The binding threshold of a Mie (6, 4) potential in three dimensions

(a) A particle in three dimensions has H = −∇² + V with V = gP and P = 1/r⁶ − 1/r⁴ (ħ²/2m = 1). Enclose the coupling g* > 0 above which it has a negative level with angular momentum ℓ = 1.
(b) As in (a), with ℓ = 2.
(c) As in (a), with ℓ = 3.

Bounds are rounded outwards (lower ones down, upper ones up). Gaps and percentages come from the rounded numbers as printed.

(a) Writing ψ = rYf(r), with Y a spherical harmonic, makes f a radial function in 5 dimensions, with ∇²f = f″ + 4f′/r and weight r⁴. For real W(r), integrating ‖f′ + Wf‖² by parts gives H = A†A + U, with A = d/dr + W and U = V + div W − W², where div W = W′ + 4W/r (it is enough to treat f that vanish near r = 0). As A†A ≥ 0, H ≥ inf U, and a number lies under U if the difference can be written with no negative term. If U ≥ 0 at some g, nothing binds there or at any smaller g.

At g = 13, W = 3/r − 3/r² has
  div W = 9/r² − 6/r³ and W² = 9/r² − 18/r³ + 9/r⁴
  r⁶U = 12r³ − 22r² + 13 = (r − 5/4)²(12r + 8) + 5r/4 + 1/2 ≥ 0
so g* ≥ 13.

At g = 24, W = 3/r − 1/(4r²) − 9/(2r³) has
  div W = 9/r² − 1/(2r³) − 9/(2r⁴) and W² = 9/r² − 3/(2r³) − 431/(16r⁴) + 9/(4r⁵) + 81/(4r⁶)
  r⁶U = r³ − 25r²/16 − 9r/4 + 15/4 = (r − 3/2)²(r + 7/5) + (3/80)(r − 4)² ≥ 0
so g* ≥ 24.

Take f = (1 − 2r)φ with φ = r³ e^(−3r). Averaging over the normalized φ², ⟨rⁿ⁺¹⟩/⟨rⁿ⟩ = (n + 11)/6, so ⟨1/r⁶⟩ = 54/175, ⟨1/r⁵⟩ = 9/35, ⟨1/r⁴⟩ = 9/35, ⟨1/r³⟩ = 3/10, ⟨1/r²⟩ = 2/5, ⟨1/r⟩ = 3/5, ⟨r⟩ = 11/6 and ⟨r²⟩ = 11/3. Then
  kinetic = ⟨36r² − 132r + 157 − 66/r + 9/r²⟩ = 132 − 242 + 157 − 198/5 + 18/5 = 11
  potential/g = ⟨−4/r² + 4/r³ + 3/r⁴ − 4/r⁵ + 1/r⁶⟩ = −8/5 + 6/5 + 27/35 − 36/35 + 54/175 = −61/175
so it binds once g > 11/(61/175) = 1925/61, and g* ≤ 1925/61 < 31.6.

So 24.0 ≤ g* ≤ 31.6, a gap of 30% of g* itself. Numerically (uncertified) g* ≈ 25.00. On the same scale the lower bounds 13.0 and 24.0 miss it by 48% and 4.0%, and the upper by 26%.

(b) Writing ψ = r²Yf(r), with Y a spherical harmonic, makes f a radial function in 7 dimensions, with ∇²f = f″ + 6f′/r and weight r⁶. For real W(r), integrating ‖f′ + Wf‖² by parts gives H = A†A + U, with A = d/dr + W and U = V + div W − W², where div W = W′ + 6W/r (it is enough to treat f that vanish near r = 0).

At g = 25, W = 5/(2r) has
  div W = 25/(2r²) and W² = 25/(4r²)
  r⁶U = 25r⁴/4 − 25r² + 25 = (25/4)(r² − 2)² ≥ 0
so g* ≥ 25.

At g = 34, W = 5/r − 5/r² has
  div W = 25/r² − 20/r³ and W² = 25/r² − 50/r³ + 25/r⁴
  r⁶U = 30r³ − 59r² + 34 = (r − 4/3)²(30r + 13) + 8(r − 7/6)² ≥ 0
so g* ≥ 34.

At g = 48, W = 5/r − 1/(4r²) − 13/(2r³) has
  div W = 25/r² − 1/r³ − 39/(2r⁴) and W² = 25/r² − 5/(2r³) − 1039/(16r⁴) + 13/(4r⁵) + 169/(4r⁶)
  r⁶U = 3r³/2 − 41r²/16 − 13r/4 + 23/4 = (3/2)r(r − 3/2)² + (31/16)(r − 53/31)² + 43/496 ≥ 0
so g* ≥ 48.

Take f = φ = r⁵ e^(−4r). Averaging over the normalized φ², ⟨rⁿ⁺¹⟩/⟨rⁿ⟩ = (n + 17)/8, so ⟨1/r⁶⟩ = 2048/45045, ⟨1/r⁴⟩ = 128/1365, ⟨1/r²⟩ = 4/15 and ⟨1/r⟩ = 1/2. Then
  kinetic = ⟨16 − 40/r + 25/r²⟩ = 16 − 20 + 20/3 = 8/3
  potential/g = ⟨−1/r⁴ + 1/r⁶⟩ = −128/1365 + 2048/45045 = −2176/45045
so it binds once g > (8/3)/(2176/45045) = 15015/272, and g* ≤ 15015/272 < 55.3.

So 48.0 ≤ g* ≤ 55.3, a gap of 15% of g* itself. Numerically (uncertified) g* ≈ 49.00. On the same scale the lower bounds 25.0, 34.0 and 48.0 miss it by 49%, 31% and 2.0%, and the upper by 13%.

(c) Writing ψ = r³Yf(r), with Y a spherical harmonic, makes f a radial function in 9 dimensions, with ∇²f = f″ + 8f′/r and weight r⁸. For real W(r), integrating ‖f′ + Wf‖² by parts gives H = A†A + U, with A = d/dr + W and U = V + div W − W², where div W = W′ + 8W/r (it is enough to treat f that vanish near r = 0).

At g = 41, W = 7/(2r) has
  div W = 49/(2r²) and W² = 49/(4r²)
  r⁶U = 49r⁴/4 − 41r² + 41 = (41/4)(r² − 2)² + 2r⁴ ≥ 0
so g* ≥ 41.

At g = 56, W = 6/r − 4/r² has
  div W = 42/r² − 24/r³ and W² = 36/r² − 48/r³ + 16/r⁴
  r⁶U = 6r⁴ + 24r³ − 72r² + 56 = r(r − 3/2)²(6r + 42) + (81/2)(r − 7/6)² + 7/8 ≥ 0
so g* ≥ 56.

At g = 79, W = 7/r − 1/(2r²) − 8/r³ has
  div W = 49/r² − 3/r³ − 40/r⁴ and W² = 49/r² − 7/r³ − 447/(4r⁴) + 8/r⁵ + 64/r⁶
  r⁶U = 4r³ − 29r²/4 − 8r + 15 = (r − 8/5)²(4r + 63/20) + (12/5)(r − 17/10)² ≥ 0
so g* ≥ 79.

Take f = (1 − 2r)φ with φ = r⁵ e^(−6r). Averaging over the normalized φ², ⟨rⁿ⁺¹⟩/⟨rⁿ⟩ = (n + 19)/12, so ⟨1/r⁶⟩ = 1728/7735, ⟨1/r⁵⟩ = 144/595, ⟨1/r⁴⟩ = 24/85, ⟨1/r³⟩ = 6/17, ⟨1/r²⟩ = 8/17, ⟨1/r⟩ = 2/3, ⟨r⟩ = 19/12 and ⟨r²⟩ = 95/36. Then
  kinetic = ⟨144r² − 432r + 444 − 180/r + 25/r²⟩ = 380 − 684 + 444 − 120 + 200/17 = 540/17
  potential/g = ⟨−4/r² + 4/r³ + 3/r⁴ − 4/r⁵ + 1/r⁶⟩ = −32/17 + 24/17 + 72/85 − 576/595 + 1728/7735 = −2848/7735
so it binds once g > (540/17)/(2848/7735) = 61425/712, and g* ≤ 61425/712 < 86.3.

So 79.0 ≤ g* ≤ 86.3, a gap of 9.0% of g* itself. Numerically (uncertified) g* ≈ 81.00. On the same scale the lower bounds 41.0, 56.0 and 79.0 miss it by 49%, 31% and 2.5%, and the upper by 6.5%.